Stark shift of singlet SnH₂ at 200 kV/cm

Treat singlet SnH₂ as a rigid rotor with principal axes a, b and c, ignoring nuclear spin. Its calculated dipole (B3LYP/def2-TZVPPD) is 0.89 D along the b axis. With no angular momentum about the field, a state is a function of the field's direction n = (x, y, z) in the frame (a, b, c). In GHz, with its rounded rotational constants, a coupling of 0.5034 per D·kV/cm and L = −i n×∇ on the unit sphere,

H = 162.5 L_x² + 156.5 L_y² + 79.73 L_z² − 89.6y.

Bound its lowest eigenvalue E, and how well 200 kV/cm orients the dipole. All claims are about this model, not about experiment.

Bounds, including derived ones and any figure marked "at least", are rounded outwards (lower ones down, upper ones up). Gaps and percentages come from the printed bounds.

The field term alone gives E ≥ −89.6. To use the kinetic energy, take Barta's bound E ≥ min Hψ/ψ with ψ = exp(k·n). The linear part of this local energy is (242.23k_y − 89.6)y, when k_x = k_z = 0, and the rest is −162.5(n×k)_x² − 156.5(n×k)_y² − 79.73(n×k)_z². Cancelling the linear part, with k ≈ (0, 0.37, 0), proves E ≥ −22.3. The better choice k = (0, 0.32, 0) has

Hψ/ψ ≈ −12.086y − 8.164x² − 16.64z².

Add 16.65(x² + y² + z² − 1), which is zero, and complete the squares:

8.486x² + 16.65(y − 0.363)² + 0.01z² − 18.843.

Done in exact fractions, this gives E ≥ −18.85.

From above, k = (0, 0.36, 0) has |⟨n⟩| = coth 2|k| − 1/(2|k|) = 0.2320949, with |k| = 0.3600000, and energy (0.2320949/0.3600000)(121.115·0.36² − 89.6·0.36). Hence E ≤ −10.676.

For a convergent ladder, keep the spherical harmonics up to J, and within the rest replace the field term by its minimum, −89.6. That lowers H and leaves only shell J + 1 coupled; higher shells lie above 79.73(J + 2)(J + 3) − 89.6. At J = 0 the coupled levels solve E = −89.6²/[3(152.63 − E)], the rest of shell 1 lies at 146.63 and 229.40, and the bound is the least of all these.

J | lower | Ritz (upper) | gap/|E| | time
0 | −16 | 0 | 149% | 5 ms
1 | −10.73 | −10.58 | 1.4% | 5 ms
2 | −10.70714 | −10.70684 | 0.0028% | 6 ms
3 | −10.707118 | −10.707116 | 1.9×10⁻⁵% | 6 ms

So the exponentials miss E by 76% from below and 0.29% from above, and the ladder passes them at J = 0 and J = 2. Second-order perturbation theory, −(89.6²/242.23)/3 = −11.048, is too low by at least 0.34. Harmonic libration about the field, with quanta 119.5 and 170.6, gives half their sum less 89.6, or 55.45, too high by at least 66.

E is concave in the field, and its slope against the relative field is −89.6⟨cos⟩, for the angle between dipole and field. At 198 and 202 kV/cm it is at least −10.5003 and −10.9159, against at most −10.7071 midway. So (−10.5003 + 10.7071)/0.01 ≤ 89.6⟨cos⟩ ≤ (−10.7071 + 10.9159)/0.01, and for singlet SnH₂ ⟨cos⟩ lies in [0.2308, 0.2331]. The next eigenvalue of this H, 236.23 above E without a field, lies in [232.2538, 232.2539] by the last row's matrices, which is 242.960 to 242.962 above it.

Gaps and ratios use the printed bounds unless stated. Intermediate decimals and uncertified values are each rounded from full precision, but the libration estimate uses the printed ones. The comparisons with E use the table's best bounds, which are tighter than the worked exponentials'.